Bounds on the charge gap of a C₁₂H₁₀ hydrocarbon with one pentagon and one hexagon in the Hubbard model

The molecule is C₁₂H₁₀, with the SMILES C=C1C=CC=C1c1ccccc1. Its 12 carbons, numbered in that order, have one π orbital each, and the 13 bonds are 1–2–…–12, 2–6 and 7–12. The Hamiltonian is H = −t Σ hᵢⱼ + U Σ nᵢ↑nᵢ↓, where hᵢⱼ = Σσ (c†ᵢσ cⱼσ + h.c.) hops along a bond. Here t = 1 and U = 4, so energies are in units of t.

E(N) is the lowest energy of this finite lattice model with N π electrons and any spin. We bound Δ = E(13) + E(11) − 2E(12), the model's ionization energy less its electron affinity.

Bounds are rounded outwards (lower ones down, upper ones up). Differences and percentages come from the printed numbers.

The Hückel levels are −2.3429, −1.9275, −1.2033, −1 (twice), −0.4707, 0.2327, 1 (twice), 1.6449, 1.8136 and 2.2533, so 12 free electrons close a shell below a gap of 0.7034. Atom by atom, the frontier orbitals are (0.07, 0.03, −0.51, −0.28, 0.38, 0.46, −0.20, −0.28, 0.07, 0.31, 0.07, −0.28) at −0.4707 and (0.71, −0.17, −0.36, 0.25, 0.30, −0.32, −0.06, 0.17, 0.02, −0.17, 0.02, 0.17) at 0.2327.

energy | N = 11 | N = 12 | N = 13 | second difference
free electrons | −15.4181 | −15.8888 | −15.6561 | 0.7034
least interaction energy | 0 | 0 | 4 | 4
best determinant found (upper bounds) | −6.796 | −5.722 | −2.991 | 1.657
Lanczos vector (upper bounds) | −8.466 | −7.293 | −4.709 | 1.411

The Lanczos vectors have spins 1/2, 0 and 1/2. To prove Δ > 0, lower bounds on E(11) and E(13) must add up to more than 2×(−7.293) = −14.586. For each N we minimize ⟨H⟩ over moments for which ⟨A†B⟩ is a positive semidefinite matrix and ⟨A†(Σnᵢ − N)⟩ = 0, averaging over the symmetry (8↔12, 9↔11), and verify the dual solution in interval arithmetic. For N = 11 and 13 every multiplet has a member with total Sᶻ = ½, so that is fixed too. Rung 0 draws A and B from 1, cᵢσ, nᵢ, nᵢ↑nᵢ↓, cᵢ↑cᵢ↓ and the spins Sᵢ, and each later rung adds a family, all together with adjoints, spin-rotated images and i ↔ j.

rung | added | most moments | seconds | E(11) ≥ | E(12) ≥ | E(13) ≥ | Δ ≥ | Δ ≤
0 | – | 648 | 1.2 | −15.416 | −15.727 | −11.657 | −12.487 | 18.279
1 | nᵢ↓cᵢ↑ on the 12 atoms | 932 | 1.8 | −9.849 | −8.528 | −5.928 | −1.191 | 3.881
2 | Sᶻᵢcⱼ↑ + S⁻ᵢcⱼ↓ on the 13 bonds | 2036 | 12 | −9.176 | −7.852 | −5.316 | 0.094 | 2.529
3 | c†ᵢσ cⱼσ′ and cᵢσ cⱼσ′ on the 13 bonds | 3548 | 58 | −9.139 | −7.781 | −5.276 | 0.171 | 2.387

Rung 2 is the first to prove Δ > 0. By the last, 12 electrons are favoured over both 11 and 13 for every chemical potential between −7.293 + 9.139 = 1.846 and −5.276 + 7.293 = 2.017. The last brackets on the three energies are 0.673, 0.488 and 0.567 wide, which makes that on Δ 2.216 wide, or 157% of the trial states' |Δ|.

Rung 2 gives these bounds when it is told less about the sector.

rung 2 with | E(11) ≥ | E(12) ≥ | E(13) ≥ | Δ ≥ | Δ ≤
no condition on Sᶻ | −9.225 | −7.852 | −5.361 | 0.000 | 2.529
only ⟨Σnᵢ⟩ = N | −9.225 | −7.852 | −5.361 | 0.000 | 2.529

These are some of the last rung's uncertified moments, with the symmetry-averaged trial states' in brackets.

moment | N = 11 | N = 12 | N = 13
⟨n₁⟩ | 0.921 (0.907) | 0.988 (0.977) | 1.052 (1.063)
⟨n₂⟩ | 0.910 (0.916) | 0.990 (0.982) | 1.107 (1.143)
⟨n₃⟩ | 0.916 (0.909) | 1.008 (1.015) | 1.113 (1.143)
⟨n₄⟩ | 0.923 (0.919) | 1.003 (1.003) | 1.111 (1.144)
⟨n₅⟩ | 0.914 (0.879) | 1.003 (1.004) | 1.115 (1.151)
⟨n₆⟩ | 0.889 (0.831) | 1.013 (1.014) | 1.130 (1.183)
⟨n₇⟩ | 0.902 (0.906) | 0.998 (1.001) | 1.074 (1.040)
Σ⟨nᵢ↑nᵢ↓⟩ | 0.880 (1.046) | 1.214 (1.295) | 1.915 (2.076)

For other values of U rung 2 gives:

U | E(11) | E(12) | E(13) | Δ ≥ | trial Δ | Δ ≤
1 | [−13.204, −13.108] | [−13.149, −13.069] | [−12.453, −12.383] | 0.481 | 0.647 | 0.807
2 | [−11.487, −11.196] | [−10.939, −10.697] | [−9.703, −9.480] | 0.204 | 0.718 | 1.202
8 | [−6.893, −5.841] | [−4.728, −4.117] | [1.052, 2.010] | 2.393 | 4.403 | 5.625
16 | [−5.212, −4.147] | [−2.511, −2.137] | [10.781, 11.771] | 9.843 | 11.898 | 12.646